Concavity between exact solutions for a sextic potential in three dimensions

(a) A particle in three dimensions has H = −∇² + V with V = 9r⁶/4 + 9r⁴ − 3r²/2 (ħ²/2m = 1). E₀ is its lowest energy. Enclose E₀ using nearby potentials whose lowest states are known in closed form.
(b) A particle in three dimensions has H = −∇² + V with V = 9r⁶/4 + 9r⁴ − 9r²/2 (ħ²/2m = 1). E₀ is its lowest energy with angular momentum ℓ = 1. The rest is as in (a).
(c) A particle in three dimensions has H = −∇² + V with V = 9r⁶/4 + 9r⁴ − 21r²/2 (ħ²/2m = 1). E₀ is its lowest energy with angular momentum ℓ = 3. The rest is as in (a).

Bounds, including those on roots, are rounded outwards (lower ones down, upper ones up). Gaps and percentages come from the rounded numbers as printed.

(a) The ground state has no node, so work among radial states. Here ∇²ψ = ψ″ + 2ψ′/r, with weight r².

Let λ be the coefficient of r² in V, here −3/2. The lowest level E(λ) is a minimum of linear functions, so it is concave. With φ = e^(−3r⁴/8 − 3r²/2),
  Hφ = [(λ − 3/2)r² + 9]φ
  H(r²φ) = [(λ + 9/2)r⁴ + 21r² − 6]φ
  H(r⁴φ) = [(λ + 21/2)r⁶ + 33r⁴ − 20r²]φ
At λ = 3/2 − 6N, H keeps polynomials of degree N in r², times φ. The N + 1 eigenfunctions so found have at most N nodes, so they are the lowest.

N = 0, λ = 3/2: E = 9.

N = 1, λ = −9/2: the matrix [[9, −6], [−6, 21]] has the characteristic polynomial E² − 30E + 153, with lowest root 15 − 6√2, between 6.5147 and 6.5148.

N = 2, λ = −21/2: the matrix [[9, −6, 0], [−12, 21, −20], [0, −6, 33]] has the characteristic polynomial E³ − 63E² + 987E − 2781, with lowest root between 3.5958 and 3.5959.

The chord from N = 0 to 1 lies under the curve, so E₀ ≥ (1/2)(9) + (1/2)(6.5147) ≥ 7.7573. The chord from N = 2 to 1, continued, lies over it: E₀ ≤ (3/2)(6.5148) − (1/2)(3.5958) ≤ 7.9743.

A trial state does better. Take ψ = (1 + 3r²/2)φ with φ = e^(−21r²/8), so that ψ′/φ = −63r³/8 − 9r/4. Averaging over the normalized φ², ⟨rⁿ⁺²⟩/⟨rⁿ⟩ = 2(n + 3)/21, so ⟨r²⟩ = 2/7, ⟨r⁴⟩ = 20/147, ⟨r⁶⟩ = 40/441, ⟨r⁸⟩ = 80/1029 and ⟨r¹⁰⟩ = 1760/21609. Then
  norm = ⟨9r⁴/4 + 3r² + 1⟩ = 15/49 + 6/7 + 1 = 106/49
  kinetic = ⟨3969r⁶/64 + 567r⁴/16 + 81r²/16⟩ = 45/8 + 135/28 + 81/56 = 333/28
  potential = ⟨81r¹⁰/16 + 27r⁸ + 207r⁶/8 + 9r⁴/2 − 3r²/2⟩ = 990/2401 + 720/343 + 115/49 + 30/49 − 3/7 = 12106/2401
and E₀ ≤ (333/28 + 12106/2401)/(106/49) < 7.8285.

So 7.7573 ≤ E₀ ≤ 7.8285, a gap of 0.91% of the zero-point energy (7.86). Numerically (uncertified) E₀ ≈ 7.80352. On the same scale the lower bound misses it by 0.59%, and the upper bounds 7.9743 and 7.8285 by 2.2% and 0.32%.

(b) Writing ψ = rYf(r), with Y a spherical harmonic, makes f a radial function in 5 dimensions, with ∇²f = f″ + 4f′/r and weight r⁴.

Let λ be the coefficient of r² in V, here −9/2. With φ = e^(−3r⁴/8 − 3r²/2),
  Hφ = [(λ + 3/2)r² + 15]φ
  H(r²φ) = [(λ + 15/2)r⁴ + 27r² − 10]φ
  H(r⁴φ) = [(λ + 27/2)r⁶ + 39r⁴ − 28r²]φ
At λ = −6N − 3/2, H keeps polynomials of degree N in r², times φ.

N = 0, λ = −3/2: E = 15.

N = 1, λ = −15/2: the matrix [[15, −10], [−6, 27]] has the characteristic polynomial E² − 42E + 345, with lowest root 21 − 4√6, between 11.202 and 11.2021.

N = 2, λ = −27/2: the matrix [[15, −10, 0], [−12, 27, −28], [0, −6, 39]] has the characteristic polynomial E³ − 81E² + 1755E − 8595, with lowest root between 6.9172 and 6.9173.

The chord from N = 0 to 1 lies under the curve, so E₀ ≥ (1/2)(15) + (1/2)(11.202) ≥ 13.101. The chord from N = 2 to 1, continued, lies over it: E₀ ≤ (3/2)(11.2021) − (1/2)(6.9172) ≤ 13.3446.

A trial state does better. Take f = (1 + 3r²)φ with φ = e^(−3r²), so that f′/φ = −18r³. Averaging over the normalized φ², ⟨rⁿ⁺²⟩/⟨rⁿ⟩ = (n + 5)/12, so ⟨r²⟩ = 5/12, ⟨r⁴⟩ = 35/144, ⟨r⁶⟩ = 35/192, ⟨r⁸⟩ = 385/2304 and ⟨r¹⁰⟩ = 5005/27648. Then
  norm = ⟨9r⁴ + 6r² + 1⟩ = 35/16 + 5/2 + 1 = 91/16
  kinetic = ⟨324r⁶⟩ = 945/16
  potential = ⟨81r¹⁰/4 + 189r⁸/2 + 63r⁶/4 − 18r⁴ − 9r²/2⟩ = 15015/4096 + 8085/512 + 735/256 − 35/8 − 15/8 = 65855/4096
and E₀ ≤ (945/16 + 65855/4096)/(91/16) = 23675/1792 < 13.2115.

So 13.1010 ≤ E₀ ≤ 13.2115, a gap of 0.81% of the height above the bottom of the well (13.7). Numerically (uncertified) E₀ ≈ 13.15569. On the same scale the lower bound misses it by 0.40%, and the upper bounds 13.3446 and 13.2115 by 1.4% and 0.41%.

(c) Writing ψ = r³Yf(r), with Y a spherical harmonic, makes f a radial function in 9 dimensions, with ∇²f = f″ + 8f′/r and weight r⁸.

Let λ be the coefficient of r² in V, here −21/2. With φ = e^(−3r⁴/8 − 3r²/2),
  Hφ = [(λ + 15/2)r² + 27]φ
  H(r²φ) = [(λ + 27/2)r⁴ + 39r² − 18]φ
  H(r⁴φ) = [(λ + 39/2)r⁶ + 51r⁴ − 44r²]φ
At λ = −6N − 15/2, H keeps polynomials of degree N in r², times φ.

N = 0, λ = −15/2: E = 27.

N = 1, λ = −27/2: the matrix [[27, −18], [−6, 39]] has the characteristic polynomial (E − 45)(E − 21), with lowest root 21.

N = 2, λ = −39/2: the matrix [[27, −18, 0], [−12, 39, −44], [0, −6, 51]] has the characteristic polynomial E³ − 117E² + 3939E − 35559, with lowest root between 14.495 and 14.4951.

The chord from N = 0 to 1 lies under the curve, so E₀ ≥ (1/2)(27) + (1/2)(21) ≥ 24. The chord from N = 2 to 1, continued, lies over it: E₀ ≤ (3/2)(21) − (1/2)(14.495) ≤ 24.2525.

A trial state does better. Take f = φ = r^(3/2) e^(−3r²), so that f′/φ = 3/(2r) − 6r. Averaging over the normalized φ², ⟨rⁿ⁺²⟩/⟨rⁿ⟩ = (n + 12)/12, so ⟨1/r²⟩ = 6/5, ⟨r²⟩ = 1, ⟨r⁴⟩ = 7/6 and ⟨r⁶⟩ = 14/9. Then
  kinetic = ⟨36r² − 18 + 9/(4r²)⟩ = 36 − 18 + 27/10 = 207/10
  potential = ⟨9r⁶/4 + 9r⁴ − 21r²/2⟩ = 7/2 + 21/2 − 21/2 = 7/2
and E₀ ≤ 207/10 + 7/2 = 121/5 = 24.2.

So 24.0000 ≤ E₀ ≤ 24.2000, a gap of 0.75% of the height above the bottom of the well (26.8). Numerically (uncertified) E₀ ≈ 24.05944. On the same scale the lower bound misses it by 0.22%, and the upper bounds 24.2525 and 24.2000 by 0.72% and 0.52%.